A quantum dot of 14 unit cubes in three layers

Layer 1:
· · ·
A B ·
C D ·

Layer 2:
E F ·
G H I
J K ·

Layer 3:
· · ·
L M N
· · ·

Layers are stacked along z, with x to the right and y up the page. Bound the lowest eigenvalue λ of the continuum −∇² in the union of A to N, with ψ = 0 on its surface. How much does λ rise when one cube is removed?

Bounds, including those on each rise, are rounded outwards (lower ones down, upper ones up). Gaps and rises come from the printed bounds.

Enlarging the dot lowers λ, so the enclosing 3×3×3 box gives λ ≥ π²(1/9 + 1/9 + 1/9) ≥ 3.289. The ball of the same volume 14, with a radius just under 1.4952, lies lower too (Faber–Krahn), so λ ≥ π²/1.4952² ≥ 4.414. Along a wall-to-wall chord of length ℓ, the kinetic energy is at least π²/ℓ² per unit probability. Summed over the axis-parallel chords through a point, 1/ℓ² is 1/9 + 1/9 + 1/9 = 1/3 in G and H; 1/9 + 1/4 + 1/4 = 11/18 in A, B, J and K; 1/4 + 1/4 + 1/4 = 3/4 in C and D; 1/9 + 1/9 + 1 = 11/9 in L and M; 1/9 + 1/4 + 1 = 49/36 in E, F, I and N. So λ ≥ π²/3 ≥ 3.289.

A plane section, which costs at least its own lowest level (certified separately), can replace two of the chords. Each cube then pays for its section and for the chord normal to it.

normal | sections and their lower bounds | a cheapest cube | λ ≥
x | ACEGJL, BDFHKM 4.31; IN 12.33 | G: 4.31 + π²/9 | 5.40
y | ABGHILMN 2.72; CDJK 4.93; EF 12.33 | G: 2.72 + π²/9 | 3.81
z | EFGHIJK 3.26; ABCD 4.93; LMN 10.96 | G: 3.26 + π²/9 | 4.35

The inscribed 2×2×2 box ABCDGHJK gives λ ≤ 3π²/4 ≤ 7.403. A better trial state mixes the normalized ground states of four boxes, each extended by zero: u₁ on ABCDGHJK (2×2×2, level 7.403), u₂ on ABGHLM (2×1×3, level 13.44), u₃ on EFGHJK (2×3×1, level 13.44) and u₄ on GHILMN (3×1×2, level 13.44). Where they overlap, (∫uᵢuⱼ, ∫∇uᵢ·∇uⱼ) is (0.486, 2.94) for u₁u₂ and u₁u₃; (0.154, 0.170) for u₁u₄; (0.512, 2.40) for u₂u₃; (0.656, 7.92) for u₂u₄; (0.348, 1.63) for u₃u₄. These are rounded to the safe side, and ψ = 20u₁ + u₂ + 2u₃ + 3u₄ has ∫ψ² ≥ 500.96 and ∫|∇ψ|² ≤ 3599.24, so λ ≤ 7.185.

Hersch's method gives each shared face its own number p, and adds p∫ψ² over that face to the energy on one side and −p∫ψ² on the other, which changes nothing in total. Each cube then separates into intervals with these Robin coefficients at their ends (∞ at walls), and λ is at least the lowest cube's level. The table gives each interval's two coefficients and its ground state, with rounded constants and coordinates measured within the cube, and adds up the exact levels, each rounded down.

cube | x ends: ground state | y | z | level ≥
A | (∞, −0.1): sin(1.50x) | (0.2, ∞): sin(1.69(1−y)) | (∞, −0.6): sin(1.05z) | 2.26 + 2.85 + 1.10 = 6.21
B | (0.1, ∞): sin(1.63(1−x)) | (0.3, ∞): sin(1.74(1−y)) | (∞, −0.8): sin(0.759z) | 2.66 + 3.03 + 0.57 = 6.26
C | (∞, −0.1): sin(1.50x) | (∞, −0.2): sin(1.43y) | (∞, −0.2): sin(1.43z) | 2.26 + 2.05 + 2.05 = 6.36
D | (0.1, ∞): sin(1.63(1−x)) | (∞, −0.3): sin(1.35y) | (∞, −0.3): sin(1.35z) | 2.66 + 1.82 + 1.82 = 6.30
E | (∞, −0.3): sin(1.35x) | (−2.3, ∞): sinh(2.25(1−y)) | (∞, ∞): sin(πz) | 1.82 − 5.06 + 9.86 = 6.62
F | (0.3, ∞): sin(1.74(1−x)) | (−2.6, ∞): sinh(2.57(1−y)) | (∞, ∞): sin(πz) | 3.03 − 6.61 + 9.86 = 6.28
G | (∞, −0.1): sin(1.50x) | (0.5, 2.3): sin(1.38(1−y) + 0.54) | (0.6, 2.4): sin(1.43(1−z) + 0.54) | 2.26 + 1.90 + 2.04 = 6.20
H | (0.1, 2.9): sin(1.25(1−x) + 0.41) | (0.9, 2.6): sin(1.56(1−y) + 0.54) | (0.8, 2.2): cos(1.48z − 0.50) | 1.55 + 2.42 + 2.17 = 6.14
I | (−2.9, ∞): sinh(2.88(1−x)) | (∞, ∞): sin(πy) | (∞, 1.7): sin(2.22z) | −8.31 + 9.86 + 4.94 = 6.49
J | (∞, −0.2): sin(1.43x) | (∞, −0.5): sin(1.17y) | (0.2, ∞): sin(1.69(1−z)) | 2.05 + 1.35 + 2.85 = 6.25
K | (0.2, ∞): sin(1.69(1−x)) | (∞, −0.9): sin(0.542y) | (0.3, ∞): sin(1.74(1−z)) | 2.85 + 0.29 + 3.03 = 6.17
L | (∞, −0.2): sin(1.43x) | (∞, ∞): sin(πy) | (−2.4, ∞): sinh(2.36(1−z)) | 2.05 + 9.86 − 5.56 = 6.35
M | (0.2, 1.4): cos(1.09x − 0.18) | (∞, ∞): sin(πy) | (−2.2, ∞): sinh(2.14(1−z)) | 1.18 + 9.86 − 4.58 = 6.46
N | (−1.4, ∞): sinh(1.14(1−x)) | (∞, ∞): sin(πy) | (−1.7, ∞): sinh(1.55(1−z)) | −1.31 + 9.86 − 2.42 = 6.13

Hence λ ≥ 6.13, set by N, which beats the planes' 5.40. Subdividing tightens this. Each row below uses the optimal p on its grid for the lower bound, and Rayleigh–Ritz with piecewise triquadratic functions for the upper one. Graded parts grow as 1:3:5 from both ends.

parts per side | numbers p | functions | lower | upper | gap/upper | time
1 | 21 | 45 | 6.23 | 6.78 | 8.1% | 10 ms
2 equal | 252 | 595 | 6.36 | 6.70 | 5.1% | 50 ms
4 equal | 2352 | 5895 | 6.50 | 6.67 | 2.5% | 0.6 s
4 graded | 2352 | 5895 | 6.54 | 6.66 | 1.8% | 0.6 s
6 graded | 8316 | 21275 | 6.592 | 6.648 | 0.84% | 8.1 s

Removing a cube can only raise λ. The same method encloses the new level, here for seven of the cubes, favouring the well-occupied ones, beside the (uncertified) probability that each held before. Rises are measured from [6.592, 6.648].

removed | probability | lower | upper | rise
A | 9.4% | 8.47 | 8.80 | 27% to 34%
B | 10% | 8.75 | 9.06 | 31% to 38%
C | 7.6% | 7.90 | 8.19 | 18% to 25%
F | 1.0% | 6.892 | 6.965 | 3.6% to 5.7%
G | 18% | 9.90 | 10.21 | 48% to 55%
H | 23% | 10.25 | 10.49 | 54% to 60%
K | 10% | 8.79 | 9.10 | 32% to 39%